A particle in a polyiamond of 43 triangles

·· ·· ·· ·· ·· ·· ·· ·· ·· ▲A ·· ·· ··
·· ·· ·· ·· ▲B ▼C ▲D ·· ▲E ▼F ▲G ▼H ··
·· ·· ·· ▲I ▼J ▲K ▼L ▲M ▼N ▲O ▼P ▲Q ▼R
·· ·· ·· ▼S ▲T ▼U ▲V ▼W ▲X ▼Y ▲Z ▼a ··
▼b ▲c ▼d ▲e ▼f ▲g ▼h ▲i ▼j ▲k ▼l ·· ··
·· ·· ·· ·· ▲m ▼n ▲o ▼p ·· ▼q ·· ·· ··

These equilateral triangles of side 1 are joined along their common edges. Bound the lowest eigenvalue λ₁ of the continuum −∇² with hard walls. Which corners limit the accuracy?

Bounds are rounded outwards (lower ones down, upper ones up), and the tabulated levels μ are rounded down. Gaps come from the printed bounds.

The area is 43√3/4, so Faber–Krahn gives λ₁ ≥ 0.9757. Along the three lattice directions, chord lengths ℓ are at most (6, 5, 5) in M, W and j; (6, 6, 4) in g and h; (5, 5, 5) in X. Each chord costs at least π²/ℓ², |∇ψ|² is 2/3 of the three squared derivatives' sum, and no triangle, listed or not, has a smaller Σ1/ℓ² than the first, so λ₁ ≥ (2π²/3)(1/36 + 1/25 + 1/25) ≥ 0.7091.

Crouzeix–Raviart functions are linear on each triangle and match only at edge midpoints. Their lowest level μ obeys μu = 16u − 4s, where s sums u over the other edges of an edge's two triangles. By Collatz–Wielandt, the largest s/u for any positive u on the 52 inner edges bounds μ from below:

edge | u | s | s/u ≤
AF | 10 | 18 + 19 = 37 | 3.700
BC | 8 | 18 + 11 = 29 | 3.625
BJ | 18 | 8 + 19 + 39 = 66 | 3.667
CD | 11 | 8 + 32 = 40 | 3.637
DL | 32 | 11 + 50 + 58 = 119 | 3.719
EF | 18 | 10 + 35 + 19 = 64 | 3.556
EN | 35 | 18 + 59 + 53 = 130 | 3.715
FG | 19 | 10 + 18 + 13 + 29 = 70 | 3.685
GH | 13 | 19 + 29 = 48 | 3.693
GP | 29 | 19 + 13 + 46 + 29 = 107 | 3.690
IJ | 19 | 18 + 13 + 39 = 70 | 3.685
IS | 13 | 19 + 29 = 48 | 3.693
JK | 39 | 18 + 19 + 50 + 57 = 144 | 3.693
KL | 50 | 32 + 39 + 57 + 58 = 186 | 3.720
KU | 57 | 39 + 50 + 53 + 70 = 212 | 3.720
LM | 58 | 32 + 50 + 59 + 73 = 214 | 3.690
MN | 59 | 35 + 58 + 73 + 53 = 219 | 3.712
MW | 73 | 58 + 59 + 78 + 76 = 271 | 3.713
NO | 53 | 35 + 59 + 46 + 57 = 197 | 3.717
OP | 46 | 29 + 53 + 57 + 29 = 168 | 3.653
OY | 57 | 53 + 46 + 66 + 47 = 212 | 3.720
PQ | 29 | 29 + 46 + 13 + 19 = 107 | 3.690
QR | 13 | 29 + 19 = 48 | 3.693
Qa | 19 | 29 + 13 + 25 = 67 | 3.527
ST | 29 | 13 + 53 + 41 = 107 | 3.690
TU | 53 | 57 + 29 + 41 + 70 = 197 | 3.717
Tf | 41 | 29 + 53 + 25 + 43 = 150 | 3.659
UV | 70 | 57 + 53 + 78 + 71 = 259 | 3.700
VW | 78 | 73 + 70 + 71 + 76 = 290 | 3.718
Vh | 71 | 70 + 78 + 56 + 59 = 263 | 3.705
WX | 76 | 73 + 78 + 66 + 65 = 282 | 3.711
XY | 66 | 57 + 76 + 65 + 47 = 245 | 3.713
Xj | 65 | 76 + 66 + 55 + 44 = 241 | 3.708
YZ | 47 | 57 + 66 + 25 + 26 = 174 | 3.703
Za | 25 | 19 + 47 + 26 = 92 | 3.680
Zl | 26 | 47 + 25 + 24 = 96 | 3.693
bc | 1 | 3 | 3.000
cd | 3 | 1 + 8 = 9 | 3.000
de | 8 | 3 + 25 = 28 | 3.500
ef | 25 | 41 + 8 + 43 = 92 | 3.680
fg | 43 | 41 + 25 + 56 + 35 = 157 | 3.652
gh | 56 | 71 + 43 + 35 + 59 = 208 | 3.715
gn | 35 | 43 + 56 + 14 + 17 = 130 | 3.715
hi | 59 | 71 + 56 + 55 + 35 = 217 | 3.678
ij | 55 | 65 + 59 + 35 + 44 = 203 | 3.691
ip | 35 | 59 + 55 + 14 = 128 | 3.658
jk | 44 | 65 + 55 + 24 + 19 = 163 | 3.705
kl | 24 | 26 + 44 + 19 = 89 | 3.709
kq | 19 | 44 + 24 = 68 | 3.579
mn | 14 | 35 + 17 = 52 | 3.715
no | 17 | 35 + 14 + 14 = 63 | 3.706
op | 14 | 35 + 17 = 52 | 3.715

So μ ≥ 16 − 4×93/25 = 28/25, from KL. Liu's bound 1/λ₁ ≤ 1/μ + (0.1893h)² allows for what such functions miss on triangles of side h. With h = 1 it gives λ₁ ≥ 1.076. From above, take a continuous piecewise linear ψ with these values on the lattice with h = 1/2, where dots lie on the wall:

                                         ·
                                       ·   ·
                     ·   ·   ·       ·   1   ·   ·   ·
                   ·   3   3   ·   ·   3   3   2   ·
                 ·   5   7   6   ·   6   7   5   ·   ·   ·
               ·   5  10  13  12  12  12  10   6   2   ·
             ·   4  10  15  18  18  17  14   9   4   ·
               ·   7  13  18  20  19  17  12   6   ·
 ·   ·   ·   ·   ·   8  14  18  18  16  12   6   ·
   ·   0   0   1   3   8  13  14  12   9   5   ·
     ·   ·   ·   ·   ·   7   9   7   ·   3   ·
                   ·   2   4   4   ·   ·   ·
                 ·   ·   ·   ·   ·       ·

With Σψ² = 6727 and Σψψ′ = 18312 over neighbouring pairs, λ₁ ≤ 32(20181 − 18312)/(20181 + 18312) ≤ 1.554. On finer meshes, the same two methods give:

h | edges | μ | lower | upper | gap/upper | time
1/2 | 233 | 1.3206 | 1.305 | 1.543 | 15% | 20 ms
1/4 | 982 | 1.3753 | 1.371 | 1.464 | 6.4% | 20 ms
1/8 | 4028 | 1.3986 | 1.397 | 1.436 | 2.7% | 70 ms
1/16 | 16312 | 1.4085 | 1.408 | 1.424 | 1.1% | 0.9 s (also bounding λ₂ to λ₅)

The finest mesh also proves λ₂ ≥ ρ = 2.76. For a normalized trial state u of energy Λ < ρ and a field σ with div σ = −Λu, let η² = ∫|σ − ∇u|². Lehmann–Goerisch gives 1/λ₁ ≤ 1/Λ + ρη²/(Λ²(ρ − Λ)).

degree | triangles | η² | lower | upper Λ | gap/upper | time
2 | 172 | 0.0301 | 1.376 | 1.437 | 4.2% | 20 ms
4 | 172 | 0.0080 | 1.404 | 1.4211 | 1.2% | 20 ms
2 | 308, graded | 0.00382 | 1.4115 | 1.4194 | 0.56% | 20 ms
4 | 444, graded | 3.7×10⁻⁵ | 1.416041 | 1.416117 | 0.0054% | 80 ms

At a corner of angle θ, ψ grows as r to the power 180°/θ. With degree 4 and no grading, the small triangles that touch singular corners hold these shares of η²:

corner shared by | angle | exponent | share
DELMN | 300° | 3/5 | 41.1%
ijkpq | 300° | 3/5 | 27.1%
efgmn | 300° | 3/5 | 13.6%
STdef | 300° | 3/5 | 10.6%
GHPQR | 300° | 3/5 | 6.7%
AFGH | 240° | 3/4 | 0.4%
the other five together | – | – | 0.1%

The rest of the mesh holds 0.4%.